A conformal image of the disc, of degree 11 and with twofold symmetry

The region is the image of |z| < 1 under f = z + z³/4 + z⁵/10 + z⁷/14 + z⁹/36 + z¹¹/44. Bound the lowest eigenvalue λ of the continuum −∇² with a hard wall.

Bounds are rounded outwards (lower ones down, upper ones up). Gaps and percentages come from the printed bounds.

Here f′ = 1 + 3z²/4 + z⁴/2 + z⁶/2 + z⁸/4 + z¹⁰/4. As (1 − z²)f′ = 1 − z²/4 − z⁴/4 − z⁸/4 − z¹²/4 has a positive real part, f is close-to-convex and so one-to-one (Kaplan). Pulled back to the disc, with z = r exp(iθ), the problem is −∇²ψ = λ|f′|²ψ. The area is π(1 + 3/16 + 1/20 + 1/28 + 1/144 + 1/176) ≤ 1.28585π, so with j = 2.4048255…, Faber–Krahn gives λ ≥ j²/1.28585 ≥ 4.497. The trial state 1 − r² gives λ ≤ 1/(1/6 + 3/320 + 1/840 + 1/2016 + 1/15840 + 1/27456) ≤ 5.624. The torsion function solves −∇²w₁ = |f′|² term by term:

source | term of w₁ | ∫source×w₁/π
1 | (1 − r²)/4 | 0.14021
9r⁴/16 | (1 − r⁶)/64 | 0.01369
r⁸/4 | (1 − r¹⁰)/400 | 0.00249
r¹²/4 | (1 − r¹⁴)/784 | 0.00135
r¹⁶/16 | (1 − r¹⁸)/5184 | 0.00021
r²⁰/16 | (1 − r²²)/7744 | 0.00015
3r²/2 × cos 2θ | (r² − r⁴)/8 × cos 2θ | 0.01017
3r⁶/4 × cos 2θ | (r² − r⁸)/80 × cos 2θ | 0.00211
r¹⁰/2 × cos 2θ | (r² − r¹²)/280 × cos 2θ | 0.00077
r¹⁴/4 × cos 2θ | (r² − r¹⁶)/1008 × cos 2θ | 0.00024
r¹⁸/8 × cos 2θ | (r² − r²⁰)/3168 × cos 2θ | 0.00008
r⁴ × cos 4θ | (r⁴ − r⁶)/20 × cos 4θ | 0.00128
3r⁸/4 × cos 4θ | (r⁴ − r¹⁰)/112 × cos 4θ | 0.00053
r¹²/4 × cos 4θ | (r⁴ − r¹⁴)/720 × cos 4θ | 0.00011
r¹⁶/4 × cos 4θ | (r⁴ − r¹⁸)/1232 × cos 4θ | 0.00008
r⁶ × cos 6θ | (r⁶ − r⁸)/28 × cos 6θ | 0.00043
3r¹⁰/8 × cos 6θ | (r⁶ − r¹²)/288 × cos 6θ | 0.00010
r¹⁴/4 × cos 6θ | (r⁶ − r¹⁶)/880 × cos 6θ | 0.00005
r⁸/2 × cos 8θ | (r⁸ − r¹⁰)/72 × cos 8θ | 0.00006
3r¹²/8 × cos 8θ | (r⁸ − r¹⁴)/352 × cos 8θ | 0.00003
r¹⁰/2 × cos 10θ | (r¹⁰ − r¹²)/88 × cos 10θ | 0.00002

The last column adds up to m₁ ≤ 0.17416. The disc with the same torsional rigidity πm₁ has a lower level (Kohler-Jobin), so λ ≥ j²/√(8m₁) ≥ 4.8994. Iterate −∇²wₙ₊₁ = |f′|²wₙ exactly, with mₙ = ∫|f′|²wₙ/π and m₀ = area/π. Then wₙ has the energy m₂ₙ₋₁/m₂ₙ, an upper bound, and the variance m₂ₙ₋₂/m₂ₙ − (m₂ₙ₋₁/m₂ₙ)². From below, Payne–Rayner's (∫ψ)² ≥ (4π/λ)∫ψ² gives λ²ⁿ⁺¹ ≥ 4/m₂ₙ, and Temple can use λ₂ ≥ 8.99, twice Faber–Krahn's bound (Krahn–Szegő).

n | m₂ₙ₋₁ | m₂ₙ | variance | Payne–Rayner | Temple | upper | Temple's gap/upper | time so far
1 | 0.1741530 | 0.03141175 | 10.2 | 5.0310 | 2.584 | 5.545 | 53% | 6 ms
2 | 0.005867892 | 0.001104483 | 0.214 | 5.1496 | 5.254 | 5.313 | 1.1% | 40 ms
3 | 0.0002083178 | 3.931540×10⁻⁵ | 0.0174 | 5.1922 | 5.2939 | 5.2987 | 0.091% | 0.2 s

The best mixtures of the first two, three and four iterates put λ in [5.269, 5.303], [5.29654, 5.29713] and [5.297082, 5.297085]. Against the last upper bound, Faber–Krahn is 15% too low, and Kohler-Jobin 7.5%.